A wire network of eight cells at flux 1/5 per square

1 2 · ·
3 4 5 6
3 4 7 8

Equal digits mark the unit squares of one cell, and thin wires follow the cells' outlines. With f = 1/5 flux quanta per square, bound the lowest eigenvalue λ of (−i d/ds − a)², where a is the vector potential along a wire and junctions are Kirchhoff. In a superconductor, λ sets the Little–Parks shift of Tc.

Bounds are rounded outwards (lower ones down, upper ones up). Percentages come from the printed bounds.

From the picture's lower left corner, the junctions are at A(1, 3), B(0, 2), C(1, 2), D(2, 2), E(3, 2), F(2, 1), G(3, 1), H(4, 1), I(1, 0), J(2, 0), K(3, 0). A ring of length P whose flux is δ from an integer costs at least (2πδ/P)². Share out each wire's kinetic energy among rings:

cells enclosed | wires | P | flux | level | share | share×level ≥
1 | AB AC BC | 4 | 1/5 | π²/100 | 1/4 | 0.0246
2 | AC AD CD | 4 | 1/5 | π²/100 | 1/4 | 0.0246
3 | BC BI CI | 6 | 2/5 | 4π²/225 | 1/4 | 0.0438
4 | CD CI DF FJ IJ | 6 | 2/5 | 4π²/225 | 1/4 | 0.0438
6 | EG EH GH | 4 | 1/5 | π²/100 | 1/4 | 0.0246
7 | FG FJ GK JK | 4 | 1/5 | π²/100 | 1/4 | 0.0246
1, 2 | AB AD BC CD | 6 | 2/5 | 4π²/225 | 1/4 | 0.0438
1, 3 | AB AC BI CI | 8 | 3/5 | π²/100 | 1/4 | 0.0246
2, 4 | AC AD CI DF FJ IJ | 8 | 3/5 | π²/100 | 1/4 | 0.0246
5, 6 | DE DF EH FG GH | 6 | 2/5 | 4π²/225 | 1/4 | 0.0438
6, 8 | EG EH GK HK | 6 | 2/5 | 4π²/225 | 1/4 | 0.0438
7, 8 | FG FJ GH HK JK | 6 | 2/5 | 4π²/225 | 1/4 | 0.0438
5, 6, 8 | DE DF EH FG GK HK | 8 | 3/5 | π²/100 | 1/4 | 0.0246
3, 4, 5, 7, 8 | BC BI CD DE EG GH HK IJ JK | 12 | 7/5 | π²/225 | 1/4 | 0.0109
1, 2, 3, 4, 5, 7 | AB AD BI DE EG GK IJ JK | 12 | 8/5 | π²/225 | 1/4 | 0.0109

No wire's shares may exceed 1 in all, and each wire collects share×level from every ring through it. The phase θ is for later.

wire | cells beside it | ℓ | θ = 2πf∫x dy | share used | cost per probability
AB | 1 | 2 | 0 | 1 | 0.0246 + 0.0438 + 0.0246 + 0.0109 = 0.1039
AC | 1, 2 | 1 | −2π/5 | 1 | 0.0246 + 0.0246 + 0.0246 + 0.0246 = 0.0984
AD | 2 | 2 | −4π/5 | 1 | 0.0246 + 0.0438 + 0.0246 + 0.0109 = 0.1039
BC | 1, 3 | 1 | 0 | 1 | 0.0246 + 0.0438 + 0.0438 + 0.0109 = 0.1231
BI | 3 | 3 | 0 | 1 | 0.0438 + 0.0246 + 0.0109 + 0.0109 = 0.0902
CD | 2, 4 | 1 | 0 | 1 | 0.0246 + 0.0438 + 0.0438 + 0.0109 = 0.1231
CI | 3, 4 | 2 | −4π/5 | 1 | 0.0438 + 0.0438 + 0.0246 + 0.0246 = 0.1368
DE | 5 | 1 | 0 | 1 | 0.0438 + 0.0246 + 0.0109 + 0.0109 = 0.0902
DF | 4, 5 | 1 | −4π/5 | 1 | 0.0438 + 0.0246 + 0.0438 + 0.0246 = 0.1368
EG | 5, 6 | 1 | −6π/5 | 1 | 0.0246 + 0.0438 + 0.0109 + 0.0109 = 0.0902
EH | 6 | 2 | −8π/5 | 1 | 0.0246 + 0.0438 + 0.0438 + 0.0246 = 0.1368
FG | 5, 7 | 1 | 0 | 1 | 0.0246 + 0.0438 + 0.0438 + 0.0246 = 0.1368
FJ | 4, 7 | 1 | −4π/5 | 1 | 0.0438 + 0.0246 + 0.0246 + 0.0438 = 0.1368
GH | 6, 8 | 1 | 0 | 1 | 0.0246 + 0.0438 + 0.0438 + 0.0109 = 0.1231
GK | 7, 8 | 1 | −6π/5 | 1 | 0.0246 + 0.0438 + 0.0246 + 0.0109 = 0.1039
HK | 8 | 2 | −8π/5 | 1 | 0.0438 + 0.0438 + 0.0246 + 0.0109 = 0.1231
IJ | 4 | 1 | 0 | 1 | 0.0438 + 0.0246 + 0.0109 + 0.0109 = 0.0902
JK | 7 | 1 | 0 | 1 | 0.0246 + 0.0438 + 0.0109 + 0.0109 = 0.0902

The cheapest wire bounds the whole, so λ ≥ 0.0902, set by BI, DE, EG, IJ and JK. From above, London's trial state has constant modulus. If its phase winds (0, 0, 0, 1, 0, 0, 0, 0) times around the cells, its loop currents 2πj obey Kirchhoff's equations, with lengths as resistances and winding − flux as the source:

4j₁ − j₂ − j₃ = −1/5
−j₁ + 4j₂ − j₄ = −1/5
−j₁ + 6j₃ − 2j₄ = −2/5
−j₂ − 2j₃ + 6j₄ − j₅ − j₇ = 1 − 2/5
−j₄ + 4j₅ − j₆ − j₇ = −1/5
−j₅ + 4j₆ − j₈ = −1/5
−j₄ − j₅ + 4j₇ − j₈ = −1/5
−j₆ − j₇ + 4j₈ = −1/5

Thus j ≈ (−0.08203, −0.06077, −0.06735, 0.03896, −0.08539, −0.09513, −0.08539, −0.09513), and Σj×(right side) ≈ 0.15108. Times 4π², over the total length 25, this gives λ ≤ 0.2386. The windings (0, 0, 1, 0, 0, 0, 0, 0) give the next-lowest value, 0.3307.

Solving on each wire gives an exact count. The levels below k² number Σ⌊kℓ/π⌋ plus the negative pivots of the Hermitian matrix with diagonal Σ cot kℓ and off-diagonals −Σexp(iθ)/sin kℓ.

Here every kℓ is below π, so only the pivots count.

k | pivots, A to K | count
0.4745 | 3.38, 2.36, 2.39, 3.55, 3.26, 3.93, 4.58, 1.50, 2.25, 1.88, 0.0014 | 0
0.4746 | 3.38, 2.36, 2.39, 3.55, 3.26, 3.93, 4.58, 1.49, 2.25, 1.88, −0.0059 | 1

The count gives 0.225150 ≤ λ ≤ 0.225246. The rings reach 40% of that upper bound, and London's exceeds it by 5.9%.

The three methods at this and other fields:

flux f | rings' bound, best shares | λ | London's bound | windings
1/20 | 0.0160 | 0.0301 to 0.0302 | 0.0306 | (0, 0, 0, 0, 0, 0, 0, 0)
1/10 | 0.0579 | 0.110 to 0.111 | 0.123 | (0, 0, 0, 0, 0, 0, 0, 0)
1/5 | 0.0961 | 0.225150 to 0.225246 | 0.239 | (0, 0, 0, 1, 0, 0, 0, 0)
3/10 | 0.116 | 0.267 to 0.268 | 0.409 | (0, 0, 1, 1, 0, 0, 0, 0)
2/5 | 0.0715 | 0.243 to 0.244 | 0.478 | (0, 0, 1, 1, 0, 1, 1, 0)
1/2 | 0.126 | 0.210 to 0.211 | 0.426 | (0, 1, 1, 1, 0, 1, 1, 0)